An infinite capped chair honeycomb sheet of GeH, with a cell of 7.6 bohr and model ions

The sheet has two axes of 7.6 bohr at 120°, and each cell holds Ge at ±(1/3, 2/3, 0.7) and H at ±(1/3, 2/3, 3.6), given as two fractions of those axes and a height z in bohr. The atoms are clamped model ions, with Z = 4, r_c = 0.95 for Ge, and Z = 1, r_c = 0 for H (a bare nucleus). They repel as point charges, and attract an electron by −Z[erf(2r/r_c + 2) + erf(2r/r_c − 2)]/2r. Electrons, N = 10 per cell, move in all of three-dimensional space with kinetic energy p²/2 and repulsion 1/r (atomic units). Bound the ground-state energy per cell, e, in the limit of large periodic supercells.

Bounds are rounded outwards (lower ones down, upper ones up). Gaps and percentages come from the printed numbers.

From below. Replace the repulsion by erf(r/s)/r with s = 1.8, which is smaller and has a positive Fourier transform. Its energy then lies above its tangent at any reference charge (Onsager). Neutralize each ion by Gaussian clouds ∝ exp(−r²/w²), with the charges Ge 4 (w = 2); H 1 (w = 1). The electrons become independent, and a cloud of charge q adds q erf(r/√(w² + s²))/r to its ion's potential, which makes it short-ranged:

r | 0.5 | 1 | 2 | 3 | 5
Ge | 0.94 | −0.63 | −0.58 | −0.15 | −0.0069
H | −1.5 | −0.49 | −0.085 | −0.013 | −0.00012

The constants per cell are −N/(s√π) = −3.134 for the electrons' self-energy, −5.878 for the clouds', and 0.992 from the leftover repulsions Σqq′ erfc(d/√(w² + w′² + s²))/d between sites at distance d. They come from these pairs, at unrounded d:

pair | d | number per cell | energy
Ge–H | 2.900 | 2 | 0.422
Ge–Ge | 4.606 | 3 | 0.542
Ge–H | 6.144 | 6 | 0.010
Ge–Ge | 7.600 | 6 | 0.017
others | – | – | 0.001

Neumann walls can only lower the levels, so cut space at a centred slab of thickness 16. Outside it the potential exceeds −0.00065, so nothing there lies below the Fermi level, −0.117. Each screened ion's potential is negative from the walls on, so adding its mirror images lowers the potential inside and makes it periodic. Those bands are certified with 1965 cosine and plane waves, where a Schur complement for the others costs 0.071, and on 81 k-points, where concavity in k costs 0.019. With both allowances they sum to at least −3.054, and the occupied ones, with all but the farthest waves' part of that complement, are:

band | near k = 0 | sampled range | electrons | energy
1 | −0.532 | −0.532 to −0.442 | 2 | −0.980
2 | −0.364 | −0.442 to −0.364 | 2 | −0.792
3 | −0.223 | −0.248 to −0.223 | 2 | −0.471
4 | −0.117 | −0.235 to −0.117 | 2 | −0.437
5 | −0.117 | −0.221 to −0.117 | 2 | −0.339
The energies total −3.019. Concavity, the farthest waves and rounding take off another 0.035.

From above. Take Bloch orbitals that vanish on the walls (1856 waves, periodic parts frozen around each of 25 k-points). Confining the electric field to the slab can only raise its energy (Thomson), which bounds the electrostatics by an Ewald sum over mirror images, whose cores only repel. The freezing damps exchange at separation r by no more than a factor 1 − (r/18)², and what lies beyond is negative and dropped.

trial state | kinetic | ions and Hartree ≤ | exchange ≤ | e ≤ | time
unpolarized | 3.794 | −9.794 | −2.616 | −8.61 | 23 s

The lower bound depends on the clouds as follows, each with its own s. The sums list the three constants in the order above, and gaps are relative to the trial state's exchange energy.

clouds | s | constants + bands | e ≥ | gap to −8.61, over 2.616 | time
points (w = 0) | 2.5 | −2.257 − 7.673 + 0.376 − 2.567 | −12.13 | 135% | 68 s
Ge 4 (w = 2); H 1 (w = 1) | 1.8 | −3.134 − 5.878 + 0.992 − 3.054 | −11.08 | 94% | 64 s
Ge 2.2 (w = 1.9) + 1.8 (w = 2); H 0.6 (w = 0.67) + 0.4 (w = 1.5) | 1.8 | −3.134 − 5.979 + 0.939 − 2.900 | −11.08 | 94% | 57 s

At fixed clouds, s trades two losses, measured here in the best trial state: the dropped repulsion erfc(r/s)/r, mirror images included, and the energy of the density's fluctuations about its mean.

s | dropped repulsion | fluctuations | constants + bands | e ≥
0.81 | 0.230 | 4.56 | −6.965 − 6.829 + 0.518 − 0.639 | −13.92
1.3 | 0.580 | 2.17 | −4.340 − 6.387 + 0.701 − 1.497 | −11.53
1.8 | 1.09 | 1.22 | −3.134 − 5.878 + 0.992 − 3.054 | −11.08
2.2 | 1.60 | 0.829 | −2.564 − 5.470 + 1.307 − 4.527 | −11.26
2.7 | 2.36 | 0.552 | −2.090 − 4.987 + 1.807 − 6.562 | −11.84

The walls can also be moved in. The spreads are the electrons' uncertified rms z.

slab | potential outside ≥ | e ≥ (Neumann) | spread | e ≤ (Dirichlet) | spread
12 | −0.046 | −11.11 | 2.22 | −8.57 | 2.14
14 | −0.0064 | −11.08 | 2.19 | −8.60 | 2.19
16 | −0.00065 | −11.08 | 2.17 | −8.61 | 2.21

So −11.08 ≤ e ≤ −8.61, a gap of 0.247 per electron. Per cell it is 94% of the trial exchange energy and 29% of the upper bound's size. Narrowing the slab to 12 costs 0.03 below and 0.04 above. At s = 1.8 the two losses make up 44.1% and 49.4% of the gap, and the band sum's allowances 3.6%, which leaves 2.9% for the rest.